Casimir bounds for Mn₆ as a centred wheel with 5 spokes

Sites 1…5 are Mn³⁺ (s = 2); site 6 is Mn⁴⁺ (s = 3/2). H = Σ J Sᵢ·Sⱼ over 10 bonds (model values, cm⁻¹):
J = 60 on 1–6, 2–6, 3–6, 4–6, 5–6
J = −4 on 1–2, 1–5, 2–3, 3–4, 4–5
Bound E₀, the lowest of its 12,500 energies, by splitting H into solvable pieces.

Bounds are rounded outwards (lower ones down, upper ones up). Gaps come from the printed bounds.

If H is a sum of pieces, E₀ is at least the sum of their lowest eigenvalues. S(A) sums the spins on the sites A, so S(A)² = Σ s(s+1) + 2Σ Sᵢ·Sⱼ. Two such spins of sizes a and b, coupled to c (written a ⊗ b → c), have S(A)·S(B) = [c(c+1) − a(a+1) − b(b+1)]/2. Images are under the 10 symmetries generated by (2 5)(3 4) and (1 2 3 4 5).

Minimizing each bond, E₀ ≥ −5×4×2×2 − 5×60×(3/2)×(2 + 1) = −1430. That would need S₆·S(1…5) = −5×4.5 = −22.5, below its minimum −16.5.

A star is a site with some of its neighbours. A linear program shares the couplings among stars:
  60 S₆·S(1…5) ≥ −60×(3/2)×(10 + 1) = −990
  −4 S₁·S₂ ≥ −4×2×2 = −16; likewise S₁·S₅, S₂·S₃, S₃·S₄ and S₄·S₅
So E₀ ≥ −990 − 5×16 = −1070.

Any state's mean energy bounds E₀ from above. A collinear state with 6 down satisfies every bond and gives −5×180 − 5×16 = −980. In a coupled state Sᵢ acts as gᵢS(A) (projection theorem), with g = 1 at first. Joining A to B adds the energy K times the product S(A)·S(B), where K = Σ J gᵢgⱼ over the bonds between them:
  Align S(1…5) to 10: g = 1/5, inner bonds −5×4×4 = −80.
  S(1…5) with S₆, 10 ⊗ 3/2 → 17/2: product (80.75 − 110 − 3.75)/2 = −16.5, K = 5×60×(1/5) = 60, energy −990.
So E₀ ≤ −80 − 990 = −1070, with S = 17/2.

method | certified E₀ | relative gap to −1070.0
10 bonds | ≥ −1430.0 | 34%
+ 46 stars | ≥ −1070.0 | 0
SDP, ⟨O†O⟩ ≥ 0 for O linear in the spins (3 moments, <0.1 s) | ≥ −1543.1 | 44%
SDP, O quadratic (21 moments, <0.1 s) | ≥ −1070.001 | <0.001%
collinear | ≤ −980.0 | 8.4%
coupled | ≤ −1070.0 | 0

The bounds meet: E₀ = −1070 cm⁻¹ exactly, and the coupled state minimizes every piece of the last split at once.